Heisenberg network of seven spins with a mode that reaches two spins

With Pauli matrices X, Y, Z, and no cut-off on the quanta, whose energy is the unit,
H = h + a†a + gV(a + a†), g = 0.6,
h = 0.5(X₁X₂ + Y₁Y₂ + Z₁Z₂ + X₂X₃ + Y₂Y₃ + Z₂Z₃ + X₂X₇ + Y₂Y₇ + Z₂Z₇ + X₃X₄ + Y₃Y₄ + Z₃Z₄ + X₃X₅ + Y₃Y₅ + Z₃Z₅ + X₃X₆ + Y₃Y₆ + Z₃Z₆ + X₅X₆ + Y₅Y₆ + Z₅Z₆),
V = Z₃ + Z₅.
Enclose the lowest energy E.

Bounds are rounded outwards (lower ones down, upper ones up). Gaps come from the printed numbers.

h has the lowest level −5.209. With |A|² = A†A, dropping |a + gV|² leaves h − 0.36V² ≥ −6.068, where
V² = 2 + 2Z₃Z₅.
The bound ignores the commutators
C = [h, V] = −i(X₂Y₃ − Y₂X₃ − X₃Y₄ + Y₃X₄ − X₃Y₆ + Y₃X₆ − X₅Y₆ + Y₅X₆),
D = [V, C] = −2(X₂X₃ + Y₂Y₃ + X₃X₄ + Y₃Y₄ + X₃X₆ + Y₃Y₆ + X₅X₆ + Y₅Y₆),
C†C = 8 − 2(Z₂Z₃ − X₂X₄ − Y₂Y₄ − X₂X₆ − Y₂Y₆ + Z₃Z₄ − X₃X₅ − Y₃Y₅ + Z₃Z₆ − X₄X₆ − Y₄Y₆ + Z₅Z₆) − 2(X₂Y₃X₅Y₆ − X₂Y₃Y₅X₆ − Y₂X₃X₅Y₆ + Y₂X₃Y₅X₆ − X₃Y₄X₅Y₆ + X₃Y₄Y₅X₆ + Y₃X₄X₅Y₆ − Y₃X₄Y₅X₆).

Eigenstates have ⟨[H, Va]⟩ = ⟨(C − V)a − gV²⟩ = 0. Adding cg times this and its adjoint turns the square into |a + g(1 − c)V − gcC|², and leaves h − g²[(1 + c²)V² − c(1 − c)D + c²C†C]. Its lowest level, a lower bound on E for any c, is at least −5.845 at c = 0.1, −5.797 at 0.15, −5.794 at 0.2, −5.836 at 0.25 and −5.931 at 0.3 (near the best of eleven values tried, 60 ms in all). For c = 0.2 the operator is
h − 0.3744V² + 0.0576D − 0.0144C†C = −0.864 + 0.5(X₁X₂ + Y₁Y₂ + Z₁Z₂ + X₂X₇ + Y₂Y₇ + Z₂Z₇) + 0.3848(X₂X₃ + Y₂Y₃ + X₃X₄ + Y₃Y₄ + X₃X₆ + Y₃Y₆ + X₅X₆ + Y₅Y₆) + 0.5288(Z₂Z₃ + Z₃Z₄ + Z₃Z₆ + Z₅Z₆) − 0.0288(X₂X₄ + Y₂Y₄ + X₂X₆ + Y₂Y₆ + X₄X₆ + Y₄Y₆) + 0.4712(X₃X₅ + Y₃Y₅) − 0.2488Z₃Z₅ + 0.0288(X₂Y₃X₅Y₆ − X₂Y₃Y₅X₆ − Y₂X₃X₅Y₆ + Y₂X₃Y₅X₆ − X₃Y₄X₅Y₆ + X₃Y₄Y₅X₆ + Y₃X₄X₅Y₆ − Y₃X₄Y₅X₆).

The adiabatic bound works with the coordinate q = (a + a†)/2 instead. The zero-point energy of an oscillator of frequency κ gives a†a ≥ (1 − κ²)q² − (1 − κ)/2, and what is left can be minimized at each q. The lowest level of h + 1.2qV is concave in q, so it lies above its chords, and its slope is at most 2.4 in size. At q = 0, ±0.2, …, ±1.4 it is at least −5.21, −5.315, −5.528, −5.816, −6.151, −6.519, −6.91, −7.317. With κ = 0.25 the worst piece is −4.564 − 1.955q + 0.9375q² − 0.375, at q ≈ 1.043, so E ≥ −5.959. A finer and wider grid gives −5.957 at κ = 0.25, and a coherent state at q = 0.95 gives E ≤ −5.521.

Ritz gives −5.465 with 1 quantum, −5.564 with 2, −5.6278 with 4 and −5.6349405 with 8. From below, E ≥ x if every 128×128 pivot Fₙ = h + n − x − (n + 1)g²VFₙ₊₁⁻¹V is positive, where a completed square shows Fₙ ≥ n/2 for large n. With that and Ritz at 19 quanta, E is in [−5.6349500, −5.6349499] (0.4 s). Relative to the shift from h's level (≈ 0.426) the gaps are 102% (square), 37% (commutator) and 76% (adiabatic).

uncertified means | h | V² | D | C†C
lowest level at c = 0 | −5.09 | 2.73 | 8.61 | 11.62
at c = 0.2 | −5.01 | 2.87 | 8.01 | 11.71
Ritz state, with ⟨a†a⟩ ≈ 0.58 | −4.81 | 2.87 | 7.18 | 14.41

As g varies, with the lower bounds on the left:
g | square | commutator (c) | adiabatic (κ) | E | coherent state
0.15 | −5.255 | −5.237 (0.2) | −5.262 (0.92) | [−5.226, −5.225] | −5.209
0.3 | −5.399 | −5.325 (0.2) | −5.378 (0.75) | [−5.281, −5.280] | −5.213
0.45 | −5.660 | −5.495 (0.2) | −5.586 (0.45) | [−5.396, −5.395] | −5.249
0.6 | −6.068 | −5.794 (0.2) | −5.957 (0.25) | [−5.635, −5.634] | −5.521
0.9 | −7.433 | −7.072 (0.1) | −7.416 (0.1) | [−6.963, −6.962] | −6.936
1.2 | −9.632 | −9.366 (0.05) | −9.768 (0.05) | [−9.289, −9.288] | −9.275